Sharing out the kinetic energy in H₄³⁺ as a piece of the diamond lattice

Nuclei 1–4, each of charge 1, are fixed at (0,0,1), (1,1,0), (2,2,1) and (3,3,0), in units of 2/√3. An electron in ℝ³, at distances r₁, …, r₄ from them, has H = −½Δ − 1/r₁ − 1/r₂ − 1/r₃ − 1/r₄ in atomic units. How well do fragments of fewer than 4 nuclei bound its ground energy E from below?

Bounds are rounded outwards (lower ones down, upper ones up). Gaps, and the percentages of them closed, come from the printed bounds.

The point group C₂h makes the sites within {1,4} and {2,3} equivalent. The distances are
site | to 1 | to 2 | to 3 | to 4
1 | 0 | 2 | 3.27 | 5.03
2 | 2 | 0 | 2 | 3.27

If H is an average of Hamiltonians with charges on fewer sites, E is at least the average of their ground energies, since H's ground state is a trial state for each of these fragments. If each fragment's weight is shared among its images under C₂h, it's enough to match the total charges 2 on {1,4} and 2 on {2,3}. Single atoms do best with charge 4 each and the weights 1/2 and 1/2, which gives E ≥ −8. For more sites, a search with linear programs picks weights, and charges in steps of 0.25. Pairs are certified in spheroidal coordinates, larger fragments by Birman–Schwinger.

With nearest-neighbour pairs:
−½Δ − 2/r₁ − 2/r₂ (sites 2 apart) ≥ −3.185, weight 1
Its images average to H, so E ≥ −3.185.

With all pairs:
−½Δ − 2/r₁ − 2/r₃ (sites 3.27 apart) ≥ −2.645, weight 1
Its images average to H, so E ≥ −2.645.

With triples:
−½Δ − 1.25/r₁ − 1/r₂ − 1.25/r₃ (sites 2, 3.27, 2 apart) ≥ −1.897, weight 3/16
−½Δ − 1.5/r₁ − 1.25/r₂ − 1.5/r₃ ≥ −2.480, weight 3/8
−½Δ − 1.25/r₁ − 1.25/r₂ − 1.5/r₄ (sites 2, 5.03, 3.27 apart) ≥ −1.951, weight 7/16
The charges add up: (3/16)(1.25) + (3/8)(1.5) + (7/16)(2.75) = 2 on {1,4}; (3/16)(2.25) + (3/8)(2.75) + (7/16)(1.25) = 2 on {2,3}. So E ≥ −(3/16)(1.897) − (3/8)(2.480) − (7/16)(1.951) ≥ −2.140.

All 4 nuclei together, with 14 Sturmian shells each, give −1.9309 ≤ E ≤ −1.9276 in 1.6 s. Gaps are measured from −1.9276.
fragments | site sets tried | lower | gap/(−E) | previous gap closed | added time
atoms | 2 | −8 | 315% | – | –
nearest-neighbour pairs | 2 | −3.185 | 65% | 79% | 0.1 s
all pairs | 4 | −2.645 | 37% | 43% | 0.2 s
triples | 2 | −2.140 | 11% | 70% | 14 s

By weight, the chosen pairs are 3.27 apart, against 2.93 over all 6 pairs. Searching again without one pair and its equivalents takes −2.645 to −2.793 for {1,3}. The pair bound lets each fragment choose its own state, with these uncertified moments:
state | ⟨−½Δ⟩ | ⟨1/r⟩ at 1,4 | ⟨1/r⟩ at 2,3
{1,3}, charges 2, 2 | 1.87 | 1.13 | 1.13
all 4 | 0.61 | 0.444 | 0.827
On average they pay 1.87 of kinetic energy for 4.52 of attraction, where the real state pays 0.61 for 2.5.

The nuclei repel by at least 2.311, so the −2.645 from all pairs, unlike the atoms' bound, puts this geometry above −0.5, the energy of hydrogen and 3 distant bare nuclei.